Weighted clusters for the spin-1 bilinear-biquadratic model on the bond-decorated square-octagon lattice, J = (1, 1), b = 1.5

Spins 1 sit on the infinite square-octagon lattice with an extra site on every bond. Its 2D cell has ten sites (A1 to A4, B1 to B4, C1, C2), and C1(0,1) is C1 shifted by (0,1) cells. Each cell's twelve bonds form two symmetry classes:
class 1, J₁ = 1: A1–B1, A1–B2, A2–B1, A2–B3, A3–B3, A3–B4, A4–B2, A4–B4 (making octagons)
class 2, J₂ = 1: A1–C1, A2–C2, A3–C1(0,1), A4–C2(1,0) (making three-site paths)
H = Σ J [Sᵢ·Sⱼ + b (Sᵢ·Sⱼ)²] counts each bond once, with b = 1.5 and ħ = 1. Bound the ground-state energy per site, e.

Bounds are rounded outwards (lower ones down, upper ones up). Unless stated otherwise, gaps and percentages come from the printed numbers.

Let c₁, c₂ be the means of ⟨S·S⟩ over each class and q₁, q₂ those of ⟨(S·S)²⟩ over each class. Then e = 0.8 c₁ + 0.4 c₂ + 1.2 q₁ + 0.6 q₂. One bond has S·S = −2, −1, 1 at total spin 0, 1, 2, with levels 4, 0.5, 2.5. Term by term, e ≥ (6/5) × 0.5 = 0.6000.

Any state bounds e from above. These repeat a unit along the given cell vectors, perhaps with commuting or disjoint gates on top, so that interval arithmetic can evaluate them on the infinite lattice.
optimized unit | repeated by | e ≤
ten unentangled spins | (1,0) (0,1) | 1.8 + 10⁻⁶
two 10-site clusters | (1,1) (1,−1) | 1.2592
two 10-site clusters joined by four 3-site gates | (1,1) (1,−1) | 1.2098

For Anderson's cluster bound, spread one cell's total couplings, 8 for c₁, 4 for c₂, 12 for q₁ and 6 for q₂, over the matching terms in a cluster, to make an operator W. Averaged over its symmetry copies, ⟨W⟩ = 10e in the ground state, so e ≥ λ/10 for its lowest eigenvalue λ. The weights can be tuned, and other terms added with weights that cancel over equivalent places, since neither changes that average. These are six of 34 clusters tried with tuned weights, each the best trade-off of bound and simplicity in its size range, except IV, picked as a weaker contrast:
I, A1 with its three neighbours: A1, C1, B1, B2
II, a class-1 bond with its three neighbours: A1, B1, B2, C1, A2
III, A1 with its three neighbours and three further sites: A1, C1, A3(0,−1), B1, B2, A2, A4
IV, C1 with its two neighbours and four further sites: C1, A1, A3(0,−1), B1, B2, B3(0,−1), B4(0,−1)
V, a class-1 bond with its three neighbours and three further sites: A1, B1, B2, C1, A2, B3, C2, A3(0,−1)
VI, A1 with its three neighbours and six further sites: A1, C1, A3(0,−1), B1, B2, A2, A4, B3, B4, A3

The table has certified lower bounds on e, with the number of free weights in brackets. The gap is from a row's best bound to the best trial state's energy, relative to 1.1902, that state's depth below the infinite-temperature energy 2.4.
cluster | sites | bonds by class | equal weights | tuned weights | added pair terms | added four-site terms | gap | seconds
I | 4 | 2+1 | 1.0338 | none free | none free | none free | 15% | <0.1
II | 5 | 3+1 | 0.9289 | 1.0345 (4) | 1.0350 (6) | 1.0350 (7) | 15% | 0.1
III | 7 | 4+2 | 0.9474 | 1.0712 (4) | none free | none free | 12% | 0.3
IV | 7 | 4+2 | 1.0426 | none free | none free | none free | 14% | <0.1
V | 8 | 4+3 | 0.9996 | 1.0899 (10) | 1.0940 (26) | 1.0954 (80) | 9.6% | 5
VI | 10 | 8+2 | 0.9771 | 1.0845 (8) | 1.0933 (22) | not run | 9.8% | 26
On V, tuned weights close 43% of the gap from 0.9996, added pair terms 2.0% and added four-site terms 0.67%.

Number the sites of V from 1 to 8. Each row's terms share its weight evenly.
for | terms | equal weight | mean in a ground state of that W | tuned weight
c₁ | 1–2 | 2 | −0.840 | 2.9
c₁ | 1–3 | 2 | −0.939 | 1.7
c₁ | 2–5 | 2 | −0.341 | 2.3
c₁ | 5–6 | 2 | −0.921 | 1.1
c₂ | 1–4 | 4/3 | −0.201 | 2.4
c₂ | 4–8 | 4/3 | −0.955 | 0.5
c₂ | 5–7 | 4/3 | −0.819 | 1.1
q₁ | 1–2 | 3 | 1.014 | 4.3
q₁ | 1–3 | 3 | 1.004 | 2.8
q₁ | 2–5 | 3 | 1.096 | 3.2
q₁ | 5–6 | 3 | 1.007 | 1.7
q₂ | 1–4 | 2 | 1.147 | 3.4
q₂ | 4–8 | 2 | 1.002 | 0.9
q₂ | 5–7 | 2 | 1.023 | 1.7
Equal weights let c₁ be −0.939 on 1–3 but −0.341 on the equivalent 2–5. Tuning gives these two terms the weights 1.7 and 2.3, and both means become −0.661 in a mixture of the tuned W's lowest states. For total Sᶻ = 0, 1, 2, 3, 4, W's lowest levels are 10.8985, 10.8985, 10.9211, 11.5430, 11.9326, and no other sector goes below the least of them. With these rounded weights, interval Cholesky factorization proves W ≥ 10.8984, so e ≥ 1.0898. The table's 1.0899 comes from a separate certificate, with the weights tuned to seven decimals.

That optimum still tells apart operators that the lattice makes equivalent. Added terms equalize the sets (a), (b) and (c) in turn, each the best of up to four tried, using five of the 16 further free weights.
set | added terms | mean just before its turn | weight
(a) | S·S on 2–4 | −0.138 | 0.22
(a) | S·S on 2–7 | −0.173 | −0.08
(a) | S·S on 3–4 | −0.195 | −0.05
(a) | S·S on 6–7 | −0.341 | −0.09
(b) | S·S on 2–8 | 0.108 | 0.15
(b) | S·S on 3–8 | −0.030 | −0.15
(c) | S·S on 3–7 | −0.270 | −0.07
(c) | S·S on 4–6 | −0.108 | 0.07
The 14 earlier weights are now 2.82, 1.69, 2.3, 1.19, 2.26, 0.5, 1.24, 3.72, 2.9, 3.44, 1.94, 2.95, 1.07, 1.98. With this rounding, W ≥ 10.9261, so e ≥ 1.0926, a gain of 0.0028. With unrounded weights, the three steps bring 37%, 38% and 25% of the gain. The table's 1.0940 comes from a separate certificate, with all 26 free weights tuned to seven decimals.

The best lower bound is the table's entry for V with added four-site terms, whose certificate isn't printed. So 1.0954 ≤ e ≤ 1.2098, which is 0.5902 to 0.7046 below the unentangled state's 1.8. Diagonalizing 10 sites with periods (1,0) (0,1) gives an uncertified 1.1616.
uncertified mean | optimum of cluster V | best trial state | difference × coefficient in e
c₁ | −0.6599 | −0.6089 | 0.0408
c₂ | −0.6357 | −0.5047 | 0.0524
q₁ | 1.0414 | 1.0460 | 0.0055
q₂ | 1.0466 | 1.0725 | 0.0155
The last column adds up to 0.1142, which differs from cluster V's gap of 0.1144 owing to rounding.

Retuning cluster V, without added terms, at other values of b gives these bounds, beside its uncertified means:
b | e ≥ | c₁ | c₂ | q₁ | q₂
0 | −1.5704 | −1.29 | −1.35 | 2.33 | 2.42
0.5 | −0.2728 | −0.98 | −0.97 | 1.47 | 1.57
1 | 0.4527 | −0.72 | −0.70 | 1.09 | 1.10
2 | 1.7086 | −0.63 | −0.61 | 1.02 | 1.02
2.5 | 2.3200 | −0.61 | −0.59 | 1.02 | 1.02
3.5 | 3.5332 | −0.59 | −0.56 | 1.01 | 1.01
Used as a trial state at another b, the original ground state has energy e + (0.8 q₁ + 0.4 q₂)(b − 1.5), which can't be below that row's bound. Since e ≤ 1.2098, b = 0.5 gives 0.8 q₁ + 0.4 q₂ ≤ (−0.2728 − 1.2098)/(−1) ≤ 1.483.